A moment bootstrap for the Hubbard model with correlated hopping on the square lattice with diagonal bonds at n = 1

Spin-½ electrons move on an infinite two-dimensional lattice. The bond vectors, in the lattice basis, are of two types:
  α (sides): (1,0), (0,1), with t = 1, κ = 0.4
  β (diagonals): (1,1), (1,−1), with t = 0.5, κ = 0.2
Each site has eight bonds.

  H = Σ_bonds [−t T_ij + κ(X_ij + X_ji)] + Σ_sites U d_i,

with T_ij = Σ_σ (c†_iσ c_jσ + h.c.), n_i = n_i↑ + n_i↓, d_i = n_i↑ n_i↓ and X_ij = Σ_σ (c†_iσ c_jσ + h.c.) n_i,−σ. Here U = 2. There is n = 1 electron per site, and e is the ground-state energy per site. Which families of operators raise the lower bound on e most?

Bounds on e are rounded outwards (lower ones down, upper ones up). Gaps and percentages come from the rounded bounds.

For any operators O_a, the matrix ⟨O_a† O_b⟩ is positive semidefinite. The expectation values (moments) of a ground state averaged over the symmetries of H obey this. So the least energy of all symmetric moments that do, and that have the given density, is a lower bound, which a sum of squares certifies. Sites are named by position, so 10 is the site at (1,0). The equation of motion
  [c↑(11), H] = −0.5 [c↑(00) + c↑(02) + c↑(20) + c↑(22)] + 0.2 n↓(00) c↑(00) − [c↑(01) + c↑(10) + c↑(12) + c↑(21)] + 0.4 n↓(01) c↑(01) + 0.2 n↓(02) c↑(02) + 0.4 n↓(10) c↑(10) + 2 n↓(11) c↑(11) + 0.4 n↓(12) c↑(12) + 0.2 n↓(20) c↑(20) + 0.4 n↓(21) c↑(21) + 0.2 n↓(22) c↑(22) + 0.2 [c†↓(00) + c†↓(02) + c†↓(20) + c†↓(22)] c↓(11) c↑(11) + 0.1 n(11) [c↑(00) + c↑(02) + c↑(20) + c↑(22)] − 0.2(S(11)·σ [c(00) + c(02) + c(20) + c(22)])↑ + 0.4 [c†↓(01) + c†↓(10) + c†↓(12) + c†↓(21)] c↓(11) c↑(11) + 0.2 n(11) [c↑(01) + c↑(10) + c↑(12) + c↑(21)] − 0.4(S(11)·σ [c(01) + c(10) + c(12) + c(21)])↑
suggests which O to try, with S_i the spin at i and σ the Pauli matrices.

Positive density matrices on single bonds, kept throughout, give e ≥ −3.1346. At that optimum the amplitudes g = ⟨c†_i↑ c_j↑⟩ around a site have Σg² = 8 × 0.49527² ≈ 1.962, above Pauli's limit ⟨n↑⟩(1 − ⟨n↑⟩) = 0.500 × 0.500 ≈ 0.250. Operators are taken from windows: those of radius 0 to 3, counted in bonds, around the sites 00 01 10 11 hold 4, 16, 36 and 64 sites. Taking as O every c_i and c†_i in the largest window gives −1.4276. That optimum has Σg² = 4 × 0.196² + 4 × 0.049² ≈ 0.163. The site is empty, spin up, spin down or doubly occupied with probabilities 0.224, 0.276, 0.276 and 0.224, for which Cauchy–Schwarz allows 0.276(√0.224 + √0.224)² ≈ 0.247. Adding b_iσ = (2n_i,−σ − 1)c_iσ gives −0.7747. With windows of radius 0, 1, 2 and 3 this bound is −1.0400, −0.8662, −0.7872 and −0.7747.

Upper bounds come from trial states. Uncorrelated sites, filled at random so as to minimize just the on-site terms, have energy 0. A Hartree–Fock state with no appreciable local spins and about equal densities on all sites gives e ≤ −0.5321. Separate strips holding 3/4 of the bonds, in matrix-product states of bond dimension 50, give e ≤ −0.4842. A gap is the distance from a lower bound to −0.5321, relative to the energy 0.5321 gained over the uncorrelated sites.

Each round now tries every remaining family and keeps the best. One-site operators fill the window of radius 1, and the others that of radius 0, which has 6 bonds. Here a pair i, j is a bond; a triple i, j, k is any three connected sites; ñ_i = n_i − 1. Adjoints and all spin components are included. The 4-site ρ is the density matrix of the sites 00 01 10 11. A ground state also has ⟨[H, O]⟩ = 0, which is tried for number-conserving O of low degree whose equation needs no new moments. Each entry is the rise of the rounded lower bound, in percent of the distance 0.2426 from −0.7747 to the upper bound, and 0 stands for anything under 0.05.
family | new moments at first | round 1 | round 2 | round 3 | round 4 | round 5 | round 6
{n_i, n_i², S_i, c†_i c_j} | 63 | 0 | 0 | 0 | 0 | 0 | 0
{c_i c_i, c_i c_j} | 24 | 0 | 0 | 0 | 0 | 0 | 0
ñ_i c_j | 147 | 9.5 | 3.8 | kept | kept | kept | kept
S_i c_j | 149 | 21.5 | kept | kept | kept | kept | kept
c†_i c_j c_j | 151 | 1.4 | 0.2 | 1.0 | 0.8 | 0.2 | 0.5
S_i S_j | 4 | 0 | 0 | 0 | 0 | 0 | 0
ñ_i ñ_j | 3 | 0 | 0 | 0 | 0 | 0 | 0
{c†_i b_j, b†_i b_j} | 41 | 0 | 0 | 0 | 0.1 | 0 | 0
S_i b_j | 149 | 6.3 | 3.7 | 2.9 | kept | kept | kept
ñ_i b_j | 147 | 3.0 | 0.2 | 1.3 | 3.2 | kept | kept
c†_i c_j c_k | 389 | 0 | 0.5 | 0.4 | 0.4 | 0.3 | 0.4
c_i c_j c_k | 14 | 0 | 0 | 0 | 0 | 0 | 0
4-site ρ | 157 | 0 | 0.1 | 0.1 | 1.2 | 0.4 | kept
⟨[H, O]⟩ = 0 | 0 | no equations | no equations | no equations | no equations | no equations | no equations
Once S_i b_j is in, the gain from ñ_i b_j grows from 1.3% to 3.2%. Once S_i b_j is in, the gain from 4-site ρ grows from 0.1% to 1.2%. Most of what ñ_i b_j offered in round 1 is also supplied by S_i c_j.

In the ladder each row adds to those above it. The last columns are some uncertified means at one optimum. Sums and limits use their unrounded values.
added | moments | largest matrix | seconds for this solve alone | lower bound | gap | T_ij on α | X_ij on α | T_ij on β | X_ij on β | S_i·S_j on β | Σg² | its Cauchy–Schwarz limit
bonds only | 18 | 4 | <0.1 | −3.1346 | 489% | 1.981 | 0.991 | 1.981 | 0.991 | −0.426 | 1.962 | 0.245
c_i | 51 | 64 | 0.1 | −1.4276 | 168% | 0.783 | 0.094 | 0.195 | −0.331 | −0.093 | 0.163 | 0.247
b_i | 117 | 128 | 0.7 | −0.7747 | 46% | 0.653 | 0.127 | 0.160 | 0.038 | −0.097 | 0.113 | 0.248
S_i c_j | 266 | 140 | 1 | −0.7226 | 36% | 0.688 | 0.244 | 0.122 | −0.040 | −0.014 | 0.122 | 0.243
ñ_i c_j | 413 | 152 | 1 | −0.7133 | 34% | 0.687 | 0.256 | 0.127 | −0.026 | −0.012 | 0.122 | 0.240
S_i b_j | 565 | 164 | 2 | −0.7063 | 33% | 0.675 | 0.238 | 0.133 | −0.017 | −0.012 | 0.118 | 0.242
ñ_i b_j | 705 | 176 | 3 | −0.6985 | 31% | 0.672 | 0.237 | 0.140 | −0.010 | −0.016 | 0.118 | 0.243
4-site ρ | 812 | 176 | 4 | −0.6976 | 31% | 0.671 | 0.236 | 0.142 | −0.008 | −0.015 | 0.117 | 0.243
c†_i c_j c_j | 949 | 188 | 6 | −0.6965 | 31% | 0.672 | 0.240 | 0.144 | −0.005 | −0.015 | 0.118 | 0.242
all the others at once | 1428 | 212 | 13 | −0.6948 | 31% | 0.673 | 0.245 | 0.146 | −0.004 | −0.013 | 0.119 | 0.242
A spin with eight neighbours has Σ_j S_i·S_j ≥ −2.5. In the row 'bonds only', a site holds a spin with probability 0.568, which allows −1.420, yet the sum is −3.412. The later rows respect this to 0.01.

From the bound −0.6965 after round 6, leaving out c_i costs 0.2512; b_i costs 0.1434; S_i c_j costs 0.0331; S_i b_j costs 0.0087; ñ_i c_j costs 0.0077; ñ_i b_j costs 0.0037; 4-site ρ costs 0.0015; c†_i c_j c_j costs 0.0011.

The gap 0.1627 of the best bound splits among the terms of H by the difference of their uncertified means:
term | coefficient per site | mean in the bound | in the best trial state | part of the gap
d_i | 2 | 0.2042 | 0.2500 | 0.092
T_ij on α bonds | −2 | 0.6731 | 0.7751 | −0.204
X_ij on α bonds | 1.6 | 0.2452 | 0.3876 | 0.228
T_ij on β bonds | −1 | 0.1461 | 0.1700 | −0.024
X_ij on β bonds | 0.8 | −0.0038 | 0.0850 | 0.071

Result: −0.6948 ≤ e ≤ −0.5321, a gap of 31%.